Four neutrons in the 0g9/2 shell with J = 0 and J = 2 pairing: bounds on the lowest I = 8 level

Four neutrons occupy one j = 9/2 orbit, a finite basis of 10 states, as in the simplest model of ⁷²Ni on a ⁶⁸Ni core. In MeV,
H = −n₀ − 0.5 n₂,
where n_J counts the pairs of angular momentum J = 0, 2, …, 8. Bound E, the lowest of the two levels with total spin I = 8.

After allowing for any numerical error, bounds are rounded outwards (lower ones down, upper ones up). Gaps and percentages come from the printed numbers.

⟨H⟩ depends only on the mean n_J ≥ 0, so minimizing it under any conditions that every state obeys bounds E from below. There are 4·3/2 = 6 pairs, so E ≥ 6·(−1) = −6. Written as a sum over pairs, I² fixes X = 6 n₂ + 20 n₄ + 42 n₆ + 72 n₈ at I(I + 1) + 4·2·j(j + 1) = 72 + 198 = 270. These sum rules give −2.250, at n₀ = 9/4 and n₈ = 15/4.

The square of the rank-k multipole operator (k = 2, …, 9) can't be negative. Recoupled into pairs, it is G_k = 4 + 2 Σ R_k(J) n_J ≥ 0, with R_k(J) = −10{9/2 9/2 J; 9/2 9/2 k} (a 6j symbol). With v particles unpaired (the seniority), the quasi-spin Casimir gives n₀ = (4 − v)(8 − v)/20. The levels divide into 1 with v = 2 and 1 with v = 4, so n₀ ≤ 3/5.

Of these 9 inequalities the minimum violates five. Each step imposes the violated one that raises the bound most. Only the closest runners-up are named, and bounds come from the unrounded minima.
1. G₃ = 4 − (858 n₀ + 299 n₂ − 347 n₄ − 160 n₆ + 420 n₈)/429 is −4.17 there. Imposing G₃ ≥ 0 gives E ≥ −1.273, at n₀ ≈ 1.272, n₆ ≈ 2.347 and n₈ ≈ 2.381. In its place, n₀ ≤ 3/5 would give −1.500, G₅ (which was −2.3) would give −1.862 and G₉ (which was −0.50) would give −1.993.
2. Imposing n₀ ≤ 3/5 gives E ≥ −1.133, at n₀ = 3/5, n₂ = 82/77, n₆ ≈ 1.617 and n₈ ≈ 2.718. In its place, G₅ (which was −0.25) would give −1.255.
Now all 9 hold. The linear program's multipliers give a certificate, in which no term after the first is negative in this sector. Using Σ n_J = 6,
H = −436/385 + (13/126) n₄ + (13/70) G₃ + (16/77) (3/5 − n₀) + (29/3465) (X − 270) ≥ −436/385.
Leaving out one group at a time, the linear program falls to −1.500 without the odd-rank G_k and to −1.255 without seniority, and can spare the even-rank G_k.

Trial states in this sector bound E from above. The one of seniority 2, with n_J ≈ 0.60, 0.55, 0.68, 1.58, 2.59, gives E ≤ −0.872. One of greatest G₂, with n_J ≈ 0.55, 0.46, 1.09, 1.17, 2.72, gives E ≤ −0.783. The best I = 8 vector in 5 determinants (4 ms), with n_J ≈ 0.59, 0.57, 0.56, 1.75, 2.53, gives E ≤ −0.879. The best vector's excess of 0.254 MeV over −1.133 comes from the certificate's terms (multiplier times value in the unrounded state), led by (13/70)·1.04 for G₃ (76%) and (13/126)·0.563 for n₄ (23%). The other 1% is rounding and smaller terms.

For O of the form a†a†a† (T1) or a†a†a (T2), the three-body terms of O†O + OO† ≥ 0 cancel, which leaves 22 matrix conditions on the n_J, of size ≤ 5. Step 2 violates six, above all T2 at rank 3/2. That one implies −93 n₀ − 49 n₂ + 260 n₄ + 86 n₆ − 65 n₈ ≥ 0, where step 2 has −146, and this cut alone gives −1.016. With all 22, a minimum (uncertified) has n_J ≈ 0.60, 0.68, 0.51, 1.58, 2.63.
conditions | E ≥ | gap | time
sum rules | −2.250 | 137% | <1 ms
linear program | −1.133 | 25% | <1 ms
+ T1 | −1.070 | 19% | 20 ms
+ T2 | −0.942 | 6.3% | 40 ms
Gaps to the upper bound are shares of the 1 MeV spread of the pair energies. So −0.942 ≤ E ≤ −0.879 MeV, with the lower bound from the T2 row, whose own certificate isn't printed.

Adding ⟨H⟩ ≤ −0.87 and extremizing each n_J encloses its mean in the true lowest state.
J | linear program | + T1, T2
0 | 0.00 to 0.60 | 0.39 to 0.60
2 | 0.54 to 2.02 | 0.54 to 0.96
4 | 0.00 to 1.60 | 0.19 to 1.04
6 | 0.00 to 2.78 | 0.97 to 2.45
8 | 2.08 to 3.39 | 2.22 to 2.85
An average state has n₀ = 2/15, so the lowest one has at least 2.9 times as many J = 0 pairs.